Entropy of the two-species Widom–Rowlinson gas on the stacked honeycomb lattice

The infinite stacked honeycomb lattice has sites A and B in each cell (x,y,z). The bonds are A–A(0,0,1), A–B, A–B(−1,0,0), A–B(0,−1,0), B–B(0,0,1) and their translates, where a bare letter means cell 0. Each site is empty (0, with n = 0) or holds a particle a or b (n = 1). cᵢⱼ is 1 for two particles of different species and otherwise 0. The Boltzmann weight has a factor (1 − cᵢⱼ) for each bond. Z sums these weights on a box of N sites with free boundaries. Bound p = lim (ln Z)/N, the entropy per site.

Bounds are rounded outwards (lower ones down, upper ones up). Gaps and percentages come from the printed numbers.

Give the states 0, a, b independent probabilities (1/2, 1/2, 0) on every site, which breaks no exclusion. No state has an entropy above p, so p ≥ 0.6931.

Order the sites by z, then y, then x, then letter, and write the weight as a product of one factor W per site, which depends on that site and on a few earlier ones, its shield. Summing over the last site turns its W into a number R(shield), and so on backwards, so each site multiplies Z by between min R and max R. Moving a positive factor from some sites in one W to their translates in another leaves p unchanged, and can make R more even. Each site is numbered 0, and its shield 1, 2, … is the first k of its list, but always includes those before the semicolon, with which it interacts.
A: B(−1,0,0), B(0,−1,0), A(0,0,−1); B(0,0,−1), B(1,−1,0), A(0,1,−1), A(1,0,−1), A(1,−1,0), B(−1,1,−1), B(0,1,−1)
B: A, B(0,0,−1); B(1,−1,0), A(0,1,−1), A(1,0,−1), B(0,1,−1), B(1,0,−1), B(−1,1,−1), B(−1,0,0), A(1,1,−1)
Shield states are listed up to permuting the species. States that break an exclusion within the shield cannot occur, and are left out.

With nothing moved, only the sites that interact with site 0 matter.
A: W = (1 − c₀₁)(1 − c₀₂)(1 − c₀₃), so R(000) = 3, R(0ab) = R(a0b) = R(aab) = R(ab0) = R(aba) = R(abb) = 1, and otherwise R = 2.
B: W = (1 − c₀₁)(1 − c₀₂), so R(00) = 3, R(0a) = R(a0) = R(aa) = 2, R(ab) = 1.
Hence 1 × 1 ≤ e^(2p) ≤ 3 × 3, and 0.000 ≤ p ≤ 1.099.

At k = 2, move factors from 3 of A to 0 of A; 2 of A to 0 of B; 1 of B to 0 of A and 2 of B to 0 of B.
A: W = (1 − c₀₁)(1 − c₀₂)(1 − c₀₃) · (5/6)^(n₀ − n₂ − n₃) · (2/3)^n₀, so R(000) = 1 + 2×5/9 = 19/9, R(0aa) = R(aaa) = 36/25 + 4/5 = 56/25, R(0ab) = R(aab) = R(aba) = R(abb) = 36/25, R(a00) = 1 + 5/9 = 14/9, R(a0b) = R(ab0) = 6/5, and otherwise R = 28/15.
B: W = (1 − c₀₁)(1 − c₀₂) · (5/6)^n₀ · (3/2)^(−n₀ + n₁ + n₂), so R(00) = 1 + 2×5/9 = 19/9, R(0a) = R(a0) = 3/2 + 5/6 = 7/3, R(aa) = 9/4 + 5/4 = 7/2, R(ab) = 9/4.
Hence 6/5 × 19/9 ≤ e^(2p) ≤ 56/25 × 7/2, and 0.464 ≤ p ≤ 1.030.

At k = 4, move factors from 3 of A to 0 of A; 1 of B to 0 of A; 2 of B to 0 of B and 1,2 of B to 0,4 of A.
A: With the exclusion already obeyed on 3–4, W = (1 − c₀₁)(1 − c₀₂)(1 − c₀₃) · (4/5)^(n₀ − n₃) · (5/7)^(n₀ − n₀n₄) · (3/5)^c₀₄. The 32 sums run from R(ab00) = 1 to R(000a) = 1 + 4/5 + 12/25 = 57/25.
B: With the exclusion already obeyed on 2–4, W = (1 − c₀₁)(1 − c₀₂) · (7/5)^(−n₀ + n₁ − n₁n₂ + n₂) · (5/3)^c₁₂, so R(0000) = R(000a) = R(00a0) = R(00aa) = R(00ab) = 1 + 2×5/7 = 17/7, R(ab00) = R(ab0b) = R(aba0) = R(abab) = R(abb0) = R(abbb) = 7/3, and otherwise R = 12/5.
Hence 1 × 7/3 ≤ e^(2p) ≤ 57/25 × 17/7, and 0.423 ≤ p ≤ 0.856.

At k = 5, move factors from 3 of A to 0 of A; 1 of B to 0 of A; 2 of B to 0 of B; 1,2 of B to 0,4 of A and 1,2 of A to 0,3 of B.
A: With the exclusion already obeyed on 3–4, W = (1 − c₀₁)(1 − c₀₂)(1 − c₀₃) · (9/13)^(c₀₄ − c₁₂ + 2n₀ − n₀n₄ − n₃). The 95 sums run from R(0ab00) = 13/9 to R(00aa0) = 13/9 + 1 = 22/9.
B: With the exclusion already obeyed on 2–4 and 2–5, W = (1 − c₀₁)(1 − c₀₂) · (13/9)^(−c₀₃ + c₁₂ − n₀ + n₁ − n₁n₂ + n₂). The 77 sums run from R(ab000) = 169/81 to R(0a000) = 13/9 + 1 = 22/9.
Hence 13/9 × 169/81 ≤ e^(2p) ≤ 22/9 × 22/9, and 0.551 ≤ p ≤ 0.894.

Next, arbitrary moved factors are optimized for each side separately, the lower one by a local search, which tries breaking the symmetry only up to k = 9. The upper bound is then the Markov entropy decomposition, which replaces the entropy per site by that of a site given its shield. Gaps are relative to Δ ≈ 0.729, the midpoint of the best bounds.
k | shield states | p ≥ | p ≤ | gap/Δ | time
2 | 19 | 0.693 | 0.882 | 26% | 0.2 s
3 | 28 | 0.693 | 0.832 | 19% | 0.2 s
4 | 64 | 0.703 | 0.791 | 12% | 0.2 s
5 | 172 | 0.711 | 0.766 | 7.5% | 0.3 s
6 | 415 | 0.712 | 0.760 | 6.6% | 0.5 s
7 | 1,027 | 0.712 | 0.752 | 5.5% | 1 s
8 | 2,218 | 0.712 | 0.750 | 5.2% | 2 s
9 | 5,242 | 0.712 | 0.747 | 4.8% | 10 s
10 | 11,773 | 0.712 | 0.746 | 4.7% | 10 s

Adding B(1,−1,0) for A and A(1,0,−1) for B at k = 5 divides the gap by 1.6, while adding B(0,1,−1) for A and A(1,1,−1) for B at k = 10 removes 2.9% of it. The table's lower bounds first beat the product state's at k = 4. The Bethe approximation, 0.7170, is not excluded by the bounds. At k = 6, the upper bound is 1.099 with nothing moved, 0.882 with one-site factors, 0.784 with pairs and 0.760 with triples, as with all factors.

The local distribution that attains the k = 10 upper bound has, uncertified, ⟨nᵢ⟩ = 0.439, against 0.500 in the product state. With an added weight w^(nᵢ) for each site, w = 2/3 gives p ≤ 0.586 and w = 3/2 gives p ≤ 0.945. As p is convex in ln w, with slope ⟨nᵢ⟩, chords to p ≥ 0.712 prove 0.31 ≤ ⟨nᵢ⟩ ≤ 0.58, averaged over sites.